A sum of squares for the XY model on a strip of three triangles

Each site has a spin ½ with Pauli matrices X, Y, Z, and a string is a product of these. Enclose the lowest eigenvalue E₀ of
  (a) H = −X₁X₂ + 2X₁X₃ − X₂X₃ − X₂X₄ − X₃X₄ + 2X₃X₅ − X₄X₅ + Y₁Y₂ + 3Y₁Y₃ − Y₂Y₃ − Y₂Y₄ − Y₃Y₄ + 3Y₃Y₅ + Y₄Y₅
  (b) H = X₁X₂ + X₁X₃ + 3X₂X₃ + 3X₂X₄ + 3X₃X₄ + X₃X₅ + X₄X₅ − 3Y₁Y₂ + 3Y₁Y₃ − 3Y₂Y₃ + 3Y₂Y₄ − 3Y₃Y₄ + 3Y₃Y₅ − 3Y₄Y₅

Bounds are rounded outwards (lower ones down, upper ones up). Unless stated otherwise, percentages come from the rounded numbers as printed.

(a) Giving each term its own lowest eigenvalue, E₀ ≥ −20. The aim is to write the energy as a constant plus squares A†A, whose means cannot be negative. H is unchanged by the site permutation (1 5)(2 4). Average the ground state over the group that this generates, and write ≃ between operators that then have equal means. Then H ≃ −2X₁X₂ + 4X₁X₃ − 2X₂X₃ − X₂X₄ + 2Y₁Y₂ + 6Y₁Y₃ − 2Y₂Y₃ − Y₂Y₄. In A†A, two strings with real coefficients leave a cross term only if they commute, and a relative factor i reverses that. Take
  A₁ = 2X₁Y₂Z₃ − 2X₁Z₃Y₄ − Y₃Z₄X₅
    A₁² = 9 − 8Y₂Y₄ + 4X₁X₃X₄X₅ ≃ 9 − 8Y₂Y₄ + 4X₁X₂X₃X₅
  A₂ = 6 − X₁X₂ − 2X₃X₄ + 3X₃X₅ + 6Y₁Y₃
    A₂² = 86 − 12X₁X₂ − 24X₃X₄ + 36X₃X₅ + 72Y₁Y₃ + 4X₁X₂X₃X₄ − 6X₁X₂X₃X₅ − 12X₄X₅ ≃ 86 − 24X₁X₂ − 24X₂X₃ + 36X₁X₃ + 72Y₁Y₃ + 4X₁X₂X₃X₄ − 6X₁X₂X₃X₅
  A₃ = 3 + X₁X₃ − X₂X₄ + 2Y₁Y₂ − Y₃Y₄
    A₃² = 16 + 6X₁X₃ − 6X₂X₄ + 12Y₁Y₂ − 6Y₃Y₄ − 2X₁X₂X₃X₄ − 4Y₁Y₂Y₃Y₄ ≃ 16 + 6X₁X₃ − 6X₂X₄ + 12Y₁Y₂ − 6Y₂Y₃ − 2X₁X₂X₃X₄ − 4Y₁Y₂Y₃Y₄
Let W = 3A₁² + 2A₂² + 4A₃², and compare it with the energy term by term:
operator | coefficient in W | in 24H
X₁X₂ | 2·(−24) = −48 | −48
X₁X₃ | 2·36 + 4·6 = 96 | 96
X₂X₃ | 2·(−24) = −48 | −48
X₂X₄ | 4·(−6) = −24 | −24
Y₁Y₂ | 4·12 = 48 | 48
Y₁Y₃ | 2·72 = 144 | 144
Y₂Y₃ | 4·(−6) = −24 | −48
Y₂Y₄ | 3·(−8) = −24 | −24
X₁X₂X₃X₅ | 3·4 + 2·(−6) = 0 | 0
X₁X₂X₃X₄ | 2·4 + 4·(−2) = 0 | 0
Y₁Y₂Y₃Y₄ | 4·(−4) = −16 | 0
1 | 3·9 + 2·86 + 4·16 = 263 | 0
So 24H ≃ W − 263 − 24Y₂Y₃ + 16Y₁Y₂Y₃Y₄. As ⟨W⟩ ≥ 0 and no string's mean exceeds 1 in size, E₀ ≥ (−263 − 24 − 16)/24 = −101/8 = −12.625.

For an upper bound, take these blocks side by side (unnormalized, with Z = 1 on ↑):
  −3i|↑↑↑⟩ − 5|↑↑↓⟩ + 6|↑↓↑⟩ − 5i|↑↓↓⟩ − 5|↓↑↑⟩ + 6i|↓↑↓⟩ − 5i|↓↓↑⟩ − 3|↓↓↓⟩ on sites 1, 3 and 5, with ⟨X₁⟩ = ⟨X₃⟩ = ⟨X₅⟩ = 0, ⟨Y₁⟩ = ⟨Y₅⟩ = ⟨Y₁Y₃⟩ = ⟨Y₃Y₅⟩ = −18/19, ⟨Y₃⟩ = 86/95, ⟨X₁X₃⟩ = ⟨X₃X₅⟩ = −6/19
  −3i|↑↑⟩ + 4|↑↓⟩ + 4|↓↑⟩ + 3i|↓↓⟩ on sites 2 and 4, with ⟨X₂⟩ = ⟨X₄⟩ = 0, ⟨Y₂⟩ = ⟨Y₄⟩ = 24/25, ⟨X₂X₄⟩ = 7/25, ⟨Y₂Y₄⟩ = 1
A term's mean is the product of its parts' means in the blocks. This gives ⟨H⟩ = 2·(−6/19) − 7/25 + 2·(−6/19) + (−18/19)·(24/25) + 3·(−18/19) − (24/25)·(86/95) − 1 − (86/95)·(24/25) + 3·(−18/19) + (24/25)·(−18/19) ≤ −11.7844.

Hence −12.625 ≤ E₀ ≤ −11.7844, a gap of 7.1% of the trial energy's depth below the spectrum's mean (at 0). Numerically (uncertified) E₀ ≈ −12.0064, so the lower bound has 74% of the slack. Of the unrounded lower bound's slack in the ground state, in shares rounded to add up, the squares in turn hold 16%, 43%, 10%, and the leftover terms 31%.

(b) Term by term, E₀ ≥ −34. Average as before. Then H ≃ 2X₁X₂ + 2X₁X₃ + 6X₂X₃ + 3X₂X₄ − 6Y₁Y₂ + 6Y₁Y₃ − 6Y₂Y₃ + 3Y₂Y₄. Take
  A₁ = 4 + 8X₃X₄ + 4X₃X₅ + 2X₄X₅ + 7iY₂X₃Z₄ + iY₂Z₄X₅
    A₁†A₁ = 150 + 80X₃X₄ + 78X₃X₅ + 80X₄X₅ + 116Y₂Y₄ + 44Y₂X₃Y₄X₅ ≃ 150 + 80X₂X₃ + 78X₁X₃ + 80X₁X₂ + 116Y₂Y₄ + 44X₁Y₂X₃Y₄
  A₂ = 8 − 8Y₁Y₂ + 8Y₁Y₃ − 7Y₂Y₃ + 2iY₁Z₂X₄ + iZ₂Y₃X₄
    A₂†A₂ = 246 − 240Y₁Y₂ + 244Y₁Y₃ − 240Y₂Y₃ + 46X₂X₄ + 44Y₁X₂Y₃X₄
  A₃ = 5 + X₂X₃ + 5X₂X₄ + 7X₃X₄ − 3iY₁X₂Z₃ − 3iY₂Z₄X₅
    A₃†A₃ = 118 + 80X₂X₃ + 64X₂X₄ + 80X₃X₄ − 6Y₁Y₃ + 6Z₂X₃Z₄X₅ − 42Y₁X₂Y₃X₄ − 42Y₂X₃Y₄X₅ ≃ 118 + 160X₂X₃ + 64X₂X₄ − 6Y₁Y₃ + 6X₁Z₂X₃Z₄ − 42Y₁X₂Y₃X₄ − 42X₁Y₂X₃Y₄
Let W = A₁†A₁ + A₂†A₂ + A₃†A₃:
operator | in W | in 40H
X₁X₂ | 80 | 80
X₁X₃ | 78 | 80
X₂X₃ | 80 + 160 = 240 | 240
X₂X₄ | 46 + 64 = 110 | 120
Y₁Y₂ | −240 | −240
Y₁Y₃ | 244 − 6 = 238 | 240
Y₂Y₃ | −240 | −240
Y₂Y₄ | 116 | 120
X₁Y₂X₃Y₄ | 44 − 42 = 2 | 0
Y₁X₂Y₃X₄ | 44 − 42 = 2 | 0
X₁Z₂X₃Z₄ | 6 | 0
1 | 150 + 246 + 118 = 514 | 0
So 40H ≃ W − 514 + 2X₁X₃ + 10X₂X₄ + 2Y₁Y₃ + 4Y₂Y₄ − 2X₁Y₂X₃Y₄ − 2Y₁X₂Y₃X₄ − 6X₁Z₂X₃Z₄. Thus E₀ ≥ (−514 − 2 − 10 − 2 − 4 − 2 − 2 − 6)/40 = −13.55.

For an upper bound, take these blocks side by side:
  |↑⟩ − i|↓⟩ on site 1, with ⟨X₁⟩ = 0, ⟨Y₁⟩ = −1
  |↑↓⟩ − |↓↑⟩ on sites 2 and 4, with ⟨X₂⟩ = ⟨Y₂⟩ = ⟨X₄⟩ = ⟨Y₄⟩ = 0, ⟨X₂X₄⟩ = ⟨Y₂Y₄⟩ = −1
  −2i|↑↑⟩ − 3|↑↓⟩ + 3|↓↑⟩ − 2i|↓↓⟩ on sites 3 and 5, with ⟨X₃⟩ = ⟨X₅⟩ = 0, ⟨Y₃⟩ = 12/13, ⟨Y₅⟩ = −12/13, ⟨X₃X₅⟩ = −5/13, ⟨Y₃Y₅⟩ = −1
This gives ⟨H⟩ = 3·(−1) − 5/13 + 3·(−1)·(12/13) + 3·(−1) + 3·(−1) = −158/13 ≤ −12.1538.

Hence −13.55 ≤ E₀ ≤ −12.1538, a gap of 11% of the trial energy's depth below the spectrum's mean (at 0). Numerically E₀ ≈ −12.8868, so the upper bound has 52% of the slack. The squares hold 26%, 10%, 34%, and the leftover terms 30%.